Ising model on the sodalite net, with J₁, J₂, W₁, W₂ and h

The infinite sodalite net has sites (2,1,0), (1,2,0), (2,0,1), (0,2,1), (1,0,2), (0,1,2), repeated with periods (2,2,2), (2,−2,2) and (−2,2,2), with metric R² = x² + y² + z². Each site has a spin σ = ±1, and H = Σ J σᵢσⱼ + Σ W σᵢσⱼσₖ − Σ h σᵢ, counting each pair once, with couplings labelled by symmetry class. W₁ acts on every image of the right triangle (2,−1,0), (2,1,0), (2,0,1) (2 per site). W₂ acts on every image of the triangle (2,1,0), (1,2,0), (2,0,1) (4 per site).

class | R² | example | pairs per site
1 | 2 | (2,1,0) to (1,2,0) | 2
2 | 4 | (2,−1,0) to (2,1,0) | 1

Bound the ground-state energy per site, E₀, for (J₁, J₂, W₁, W₂, h) = (5, 4, 3, 1, 17), (4, 2, 1, 1, 31) and (3, 1, 1, 1, 17).

With spatial averages M = ⟨σ⟩, C = ⟨σᵢσⱼ⟩ and T = ⟨σᵢσⱼσₖ⟩, the energy per site is E = 2J₁C₁ + J₂C₂ + 2W₁T₁ + 4W₂T₂ − hM. An inequality that holds in every state of a small cluster can be averaged over all the cluster's symmetry images. That makes it a linear constraint on these moments in any configuration, periodic or not. Below, a, b, c, … are the values on a cluster's sites, in order, and brackets give the classes of their pairs. Each step adds a constraint that the last optimum violates, and minimizes E again. The steps were picked from a wider search, with the final certificate known.

For (5, 4, 3, 1, 17), E = −17M + 10C₁ + 4C₂ + 6T₁ + 4T₂. Term by term, E ≥ −41 at the moments (M, C₁, C₂, T₁, T₂) = (1, −1, −1, −1, −1).
On the pair a (2,1,0), b (1,2,0) [in class 1], L₁ = ⟨(1−a)(1−b)⟩ = 1 − 2M + C₁ ≥ 0. It was −2 at the last optimum; now linear programming gives E ≥ −24 at (0, −1, −1, −1, −1).
On the right triangle a (2,−1,0), b (2,1,0), c (2,0,1) [ac, bc in class 1; ab in 2], ⟨(a+b+c)²⟩ = 3 + 4C₁ + 2C₂ ≥ 1, as the sum is odd, so L₂ = 1 + 2C₁ + C₂ ≥ 0. It was −2; now E ≥ −45/2 at (1/2, 0, −1, −1, −1).
On (2,−1,0), (2,1,0) [in class 2], L₃ = ⟨(1−a)(1−b)⟩ = 1 − 2M + C₂ ≥ 0. It was −1; now E ≥ −61/3 at (1/3, −1/3, −1/3, −1, −1).
On the square a (2,0,−1), b (2,−1,0), c (2,1,0), d (2,0,1) [ab, ac, bd, cd in 1; ad, bc in 2], ⟨(a+b+c+d−1)²⟩ = 5 − 8M + 8C₁ + 4C₂ ≥ 1, so L₄ = 1 − 2M + 2C₁ + C₂ ≥ 0. It was −2/3; now E ≥ −37/2 at (1/2, 0, 0, −1, −1).
On (2,−1,0), (2,1,0), (2,0,1) [ab in class 2; abc in T₁], ⟨(1−a)(1+b)(1−c) + (1+a)(1−b)(1−c)⟩ = 2 − 2M − 2C₂ + 2T₁, so L₅ = 1 − M − C₂ + T₁ ≥ 0. It was −1/2; now E ≥ −17 at (1/3, 0, −1/3, −1, −1).
On (2,−1,0), (2,1,0), (2,0,1) [ac, bc in 1; ab in 2; abc in T₁], L₆ = ⟨(1−a)(1−b)(1+c)⟩ = 1 − M − 2C₁ + C₂ + T₁ ≥ 0. It was −2/3; now E ≥ −81/5 at (1/5, −1/5, −1/5, −1, −1).
On the square a (2,0,−1), b (2,−1,0), c (2,1,0), d (2,0,1), add these lines, whose means follow the arrows:
  a + b + c + d → 4M
  2(ab + ac + bd + cd) → 8C₁
  2(ad + bc) → 4C₂
  3(abc + abd + acd + bcd) → 12T₁
Over 2⁴ states the least sum is −4, so L₇ = 1 + M + 2C₁ + C₂ + 3T₁ ≥ 0. It was −12/5; now E ≥ −31/2 at (1/2, 0, 0, −1/2, −1).
On a (2,0,−1), b (2,1,0), c (1,2,0), d (3,2,0), e (2,0,1), add:
  −(a + c + d + e) → −4M
  −(ab + bc + bd + be) → −4C₁
  2(ae + cd) → 4C₂
  2(abc + abd + bce + bde) → 8T₂
Over 2⁵ states the least sum is −4, so L₈ = 1 − M − C₁ + C₂ + 2T₂ ≥ 0. It was −3/2; now E ≥ −25/2 at (1/2, 0, 0, −1/2, −1/4).
The certificate is E + 25/2 = (67/12)L₄ + (17/4)L₅ + (1/8)L₆ + (13/24)L₇ + 2L₈, in which no term is negative. From above, a search of periodic cells suggests σ = −1 only at (1,0,−2), (−2,1,0), (3,2,0), (2,0,1), (0,2,1), (0,−1,2), with periods (4,4,0), (4,0,4), (0,4,4) (24-site cell). Per cell 24 of 48 and 12 of 24 pairs are antiparallel, which matches the optimum, so E₀ = −25/2.
Relative to the ordering energy (a uniformly random configuration’s energy minus this one’s), 25/2, the gap went 228%, 92%, 80%, 63%, 48%, 36%, 30%, 24%, 0, and dropping one constraint reopens it to 0.80% (L₅), 12% (L₇) or 24% (L₈). Dropping just L₄ or L₆ costs nothing. For general couplings the multipliers are (4J₁ + 2J₂ − 2W₁ − 6W₂ + 3h)/12 on L₄, (2W₁ + 2W₂ + h − 2J₂)/4 on L₅, (2J₂ + 2W₁ + h − 4J₁ − 10W₂)/8 on L₆, (4J₁ + 2J₂ + 10W₁ + 6W₂ − 3h)/24 on L₇ and 2W₂ on L₈. Varying J₂ alone, the proof holds for 7/2 ≤ J₂ ≤ 25/2. Below 7/2 the structure is beaten by σ = −1 only where 3x + z ≡ 1, 7 mod 8 (12-site cell), with moments (1/3, −1/3, 1/3, −1/3, −2/3).

For (4, 2, 1, 1, 31), E = −31M + 8C₁ + 2C₂ + 2T₁ + 4T₂. With L₁ to L₈, E ≥ −19 at (1, 1, 1, 1, 0).
On (2,1,0), (1,2,0), (2,0,1), add:
  −(b + c) → −2M
  −(ab + ac) → −2C₁
  2abc → 2T₂
Over 2³ states the least sum is −2, so L₉ = 1 − M − C₁ + T₂ ≥ 0. It was −1; now E ≥ −89/5 at (3/5, 1/5, 1/5, −1/5, −1/5).
The certificate is E + 89/5 = (66/5)L₁ + (7/10)L₅ + (13/10)L₆ + (7/5)L₈ + (6/5)L₉. Take σ = −1 only at (3,2,0), (0,2,1), (0,−1,2), (3,0,2), with periods (2,2,2), (4,0,−4), (0,4,−4) (18-site cell). Per cell 16 of 36 and 8 of 18 pairs are antiparallel, and the moments are (5/9, 1/9, 1/9, −1/3, −2/9), so −89/5 ≤ E₀ ≤ −53/3. The gap, (6/5)·(1/9) = 2/15, comes from L₉ = 1/9. The search did not close it.
Relative to the ordering energy, 53/3, the gap went 7.5%, 0.75%, and dropping one constraint widens it to 53% (L₁), 3.2% (L₅), 4.7% (L₈) or 7.5% (L₉). Dropping just L₆ costs nothing. The simpler choice of σ = −1 only at (2,1,0), with periods (2,2,2), (2,−2,2), (−2,2,2) (6-site cell) has moments (2/3, 1/3, 1/3, 0, 0), so the certificate's nonzero term is L₈ = 1/3, and it lies (7/5)·(1/3) = 7/15 above the lower bound.

For (3, 1, 1, 1, 17), E = −17M + 6C₁ + C₂ + 2T₁ + 4T₂. With L₁ to L₉, E ≥ −54/5 at (1/5, −3/5, 3/5, −1/5, −1).
On the tetrahedron a (2,0,−1), b (2,1,0), c (1,2,0), d (2,0,1), add:
  ad → C₂
  abc + bcd → 2T₂
Over 2⁴ states the least sum is −1, so L₁₀ = 1 + C₂ + 2T₂ ≥ 0. It was −2/5; now E ≥ −32/3 at (1/3, −1/3, 1/3, −1/3, −2/3).
The certificate is E + 32/3 = (43/6)L₁ + (5/4)L₅ + (1/4)L₇ + (5/3)L₈ + (1/3)L₁₀. Take σ = −1 only where 3x + z ≡ 1, 7 mod 8 (12-site cell). Per cell 16 of 24 and 4 of 12 pairs are antiparallel, which matches the optimum, so E₀ = −32/3.
Relative to the ordering energy, 32/3, the gap went 1.3%, 0, and dropping one constraint reopens it to 31% (L₁), 10% (L₅), 7.8% (L₈) or 1.3% (L₁₀). Dropping just L₇ costs nothing. As C₂ = 1/3 + (1/6)L₁ − (3/4)L₅ + (1/4)L₇ + (2/3)L₈ − (2/3)L₁₀, any configuration within ε of E₀ has 1/3 − 2ε ≤ C₂ ≤ 1/3 + ε.

The searches whose results were kept took 1 s.